Power iteration with two-sided bounds for Rydberg atoms with blockade on a bow tie

The bonds ⟨ij⟩ are 1–2, 1–3, 2–3, 3–4, 3–5, 4–5. Each atom is 0 or 1 (excited, at energy δ), and bonded atoms are never both excited. Each allowed flip has amplitude −g. Enclose the lowest eigenvalue E₀ for
  (a) g = 3; δ = 1
  (b) g = 1; δ = −1
  (c) g = 3; δ = −1
  (d) g = 1; δ = 4

Bounds are rounded outwards (lower ones down, upper ones up). Percentages come from the rounded numbers as printed.

(a) No off-diagonal element is positive, so by Perron–Frobenius some ground state is nonnegative and has every symmetry. Up to the site permutations (1 4 2 5) and (1 2), the amplitudes (with their weights) are ψ₁ on 00000 (1), ψ₂ on 10000 (4), ψ₃ on 00100 (1), ψ₄ on 10010 (4). The weight w counts the configurations that share an amplitude. H is symmetric for the squared norm Σ wψ², and ⟨H⟩ = Σ wψ(Hψ)/Σ wψ². On the amplitudes, H acts as
  (Hψ)₁ = −12ψ₂ − 3ψ₃
  (Hψ)₂ = −3ψ₁ + ψ₂ − 6ψ₄
  (Hψ)₃ = −3ψ₁ + ψ₃
  (Hψ)₄ = −6ψ₂ + 2ψ₄

For any positive ψ, E₀ lies between the least and the greatest ratio Hψ/ψ (Collatz–Wielandt), taken entry by entry. A well-chosen constant minus H amplifies the ground state. Apply 2 − H repeatedly, removing common factors. Each row gives valid bounds, rounded outwards, with the first entry that sets each, and the best are kept:
ψ | Hψ | least ratio | greatest ratio
(1, 1, 1, 1) | (−15, −8, −2, −4) | −15.0000 (ψ₁) | −2.0000 (ψ₃)
(17, 10, 4, 6) | (−132, −77, −47, −48) | −11.7500 (ψ₃) | −7.7000 (ψ₂)
(166, 97, 55, 60) | (−1329, −761, −443, −462) | −8.0546 (ψ₃) | −7.7000 (ψ₄)
The last ψ has ⟨H⟩ = (−220614 − 295268 − 24365 − 110880)/(27556 + 37636 + 3025 + 14400) ≤ −7.8812.

Hence −8.0546 ≤ E₀ ≤ −7.8812, a gap of 2.2% of the trial energy's depth below the best unsymmetrized configuration (at 0). Numerically (uncertified) E₀ ≈ −7.8830, so the lower bound has 99% of the slack.

(b) Now
  (Hψ)₁ = −4ψ₂ − ψ₃
  (Hψ)₂ = −ψ₁ − ψ₂ − 2ψ₄
  (Hψ)₃ = −ψ₁ − ψ₃
  (Hψ)₄ = −2ψ₂ − 2ψ₄

Apply 1 − H repeatedly:
ψ | Hψ | least ratio | greatest ratio
(1, 1, 1, 1) | (−5, −4, −2, −4) | −5.0000 (ψ₁) | −2.0000 (ψ₃)
(6, 5, 3, 5) | (−23, −21, −9, −20) | −4.2000 (ψ₂) | −3.0000 (ψ₃)
(29, 26, 12, 25) | (−116, −105, −41, −102) | −4.0800 (ψ₄) | −3.4166 (ψ₃)
(145, 131, 53, 127) | (−577, −530, −198, −516) | −4.0630 (ψ₄) | −3.7358 (ψ₃)
(722, 661, 251, 643) | (−2895, −2669, −973, −2608) | −4.0560 (ψ₄) | −3.8764 (ψ₃)
The last ψ has ⟨H⟩ = −16099025/3985765 ≤ −4.0391.

Hence −4.0560 ≤ E₀ ≤ −4.0391, a gap of 0.83% of the trial energy's depth below the best unsymmetrized configuration (at −2). Numerically E₀ ≈ −4.0394, so the lower bound has 98% of the slack.

(c) Now
  (Hψ)₁ = −12ψ₂ − 3ψ₃
  (Hψ)₂ = −3ψ₁ − ψ₂ − 6ψ₄
  (Hψ)₃ = −3ψ₁ − ψ₃
  (Hψ)₄ = −6ψ₂ − 2ψ₄

Apply 4 − H repeatedly:
ψ | Hψ | least ratio | greatest ratio
(1, 1, 1, 1) | (−15, −10, −4, −8) | −15.0000 (ψ₁) | −4.0000 (ψ₃)
(19, 14, 8, 12) | (−192, −143, −65, −108) | −10.2143 (ψ₂) | −8.1250 (ψ₃)
(268, 199, 97, 156) | (−2679, −1939, −901, −1506) | −9.9963 (ψ₁) | −9.2886 (ψ₃)
The last ψ has ⟨H⟩ = −3288557/336981 ≤ −9.7588.

Hence −9.9963 ≤ E₀ ≤ −9.7588, a gap of 3.1% of the trial energy's depth below the best unsymmetrized configuration (at −2). Numerically E₀ ≈ −9.7608, so the lower bound has over 99% of the slack.

(d) Now
  (Hψ)₁ = −4ψ₂ − ψ₃
  (Hψ)₂ = −ψ₁ + 4ψ₂ − 2ψ₄
  (Hψ)₃ = −ψ₁ + 4ψ₃
  (Hψ)₄ = −2ψ₂ + 8ψ₄

Apply 7 − H repeatedly:
ψ | Hψ | least ratio | greatest ratio
(1, 1, 1, 1) | (−5, 1, 3, 6) | −5.0000 (ψ₁) | 6.0000 (ψ₄)
(12, 6, 4, 1) | (−28, 10, 4, −4) | −4.0000 (ψ₄) | 1.6667 (ψ₂)
(112, 32, 24, 11) | (−152, −6, −16, 24) | −1.3572 (ψ₁) | 2.1819 (ψ₄)
(936, 230, 184, 53) | (−1104, −122, −200, −36) | −1.1795 (ψ₁) | −0.5304 (ψ₂)
The last ψ has ⟨H⟩ = −1190016/1132788 ≤ −1.0505.

Hence −1.1795 ≤ E₀ ≤ −1.0505, a gap of 12% of the trial energy's depth below the best unsymmetrized configuration (at 0). Numerically E₀ ≈ −1.0630, so the lower bound has 90% of the slack.